Temple and Lehmann bounds for a spiked oscillator in the d wave

In the continuum in three dimensions, H = −∇² + V(r) (ħ = 1, mass ½), with V(r) = r² + 1/r³. Bound the lowest level E with ℓ = 2, using N-term polynomials in r times r³ e^(−1.75r) or in r² times r³ e^(−0.5r²) as reduced radial functions. Errors are relative to the kinetic energy.

Bounds are rounded outwards (lower ones down, upper ones up), and Temple's parameter ρ is rounded down. Errors and the gap come from the printed numbers.

Temple's bound, E ≥ ⟨H⟩ − σ²/(ρ − ⟨H⟩) with σ² = ⟨H²⟩ − ⟨H⟩², follows from (H − E)(H − ρ) ≥ 0. It needs a ρ above ⟨H⟩ and no higher than the rest of this sector's spectrum. Interval arithmetic shows V ≥ 0.186 + 0.9801r². That harmonic potential, a constant plus b²r² with b = 0.99, adds b(4n + 7) to that constant for n nodes. It therefore has its second level at 0.186 + 0.99·11 ≈ 11.076, so take ρ = 11. For reference, node counting gives 7.277799 < E < 7.277800, with a kinetic energy near 3.32. The tables give the N-term Ritz upper bound, that state's variance and Temple bound, and Lehmann's lower bound. Brackets give errors from the middle of the node count's interval.

For u = r³ e^(−1.75r), Hu/u = 1/r³ + 10.5/r − 3.0625 + r². ⟨1/r³⟩ = 343/960 ≈ 0.357292, ⟨1/r⟩ = 7/12 ≈ 0.583333 and ⟨r²⟩ = 32/7 ≈ 4.57143, so ⟨H⟩ ≈ 7.99122. The square is 1/r⁶ + 21/r⁴ − 6.125/r³ + 110.25/r² − 62.3125/r + 9.37890625 + 21r − 6.125r² + r⁴, so ⟨H²⟩ ≈ 2.55315 + 8.75365 − 2.18841 + 45.01875 − 36.34896 + 9.37891 + 42.00000 − 28.00000 + 33.58601 ≈ 74.7531 and σ² ≈ 10.8935. Temple subtracts 10.8935/3.00878 ≈ 3.621.
With u normalized and ru added, the matrices of 1, H and H² are S ≈ [[1, 2], [2, 4.57143]], H ≈ [[7.99122, 16.5384], [16.5384, 42.1693]] and G ≈ [[74.7531, 154.507], [154.507, 459.293]]. From the unrounded entries, Ritz's equation is λ² − 21.9571λ + 111.063 ≈ 0. Lehmann's bound, the best Temple bound in the span, is the root below ρ of det(G − ρH − λ(H − ρS)), here λ² − 33.0933λ + 127.860 ≈ 0.
N | Ritz | its σ² | its Temple bound | Lehmann
1 | 8.00 (22%) | 10.89 | 4.37 (88%) | 4.37 (88%)
2 | 7.91 (19%) | 13.2 | 3.63 (110%) | 4.46 (85%)
3 | 7.53 (7.6%) | 4.02 | 6.37 (27%) | 6.81 (14%)
4 | 7.325 (1.4%) | 1.64 | 6.87 (12%) | 7.14 (4.2%)
6 | 7.300 (0.67%) | 0.770 | 7.09 (5.7%) | 7.215 (1.9%)
8 | 7.2810 (0.096%) | 0.395 | 7.17 (3.2%) | 7.255 (0.69%)
At N = 8 (40 ms), the Ritz state's innermost 1% of probability carries 90% of σ², and its outermost 1% carries 4%.

For u = r³ e^(−0.5r²), Hu/u = 1/r³ + 7. ⟨1/r³⟩ = 8/(15√π) ≈ 0.300901, so ⟨H⟩ ≈ 7.30090. The square is 1/r⁶ + 14/r³ + 49, so ⟨H²⟩ ≈ 0.53333 + 4.21262 + 49.00000 ≈ 53.74595 and σ² ≈ 0.4428. Temple subtracts 0.4428/3.699 ≈ 0.1197.
Adding r²u gives S ≈ [[1, 3.5], [3.5, 15.75]], H ≈ [[7.3009, 25.1018], [25.1018, 126.055]] and G ≈ [[53.7459, 178.386], [178.386, 1047.02]]. From the unrounded entries, Ritz's equation is λ² − 18.66628λ + 82.91931 ≈ 0. Lehmann's is λ² − 22.09967λ + 107.5996 ≈ 0.
N | Ritz | its σ² | its Temple bound | Lehmann
1 | 7.301 (0.70%) | 0.443 | 7.181 (2.9%) | 7.181 (2.9%)
2 | 7.2867 (0.27%) | 0.306 | 7.204 (2.2%) | 7.242 (1.1%)
3 | 7.2826 (0.14%) | 0.240 | 7.218 (1.8%) | 7.245 (0.99%)
4 | 7.2809 (0.093%) | 0.198 | 7.227 (1.5%) | 7.248 (0.90%)
6 | 7.2793 (0.045%) | 0.146 | 7.240 (1.1%) | 7.253 (0.75%)
8 | 7.27869 (0.027%) | 0.1145 | 7.247 (0.93%) | 7.257 (0.63%)
At N = 8 (30 ms), the Ritz state's innermost 1% of probability carries 93% of σ², and its outermost 1% carries 1%. The node count's ρ = 11.32 would take Lehmann's bound to 7.2757 (0.063%).

With ρ = 11, the tables give at best 7.257 ≤ E ≤ 7.27869, a gap of 0.65%.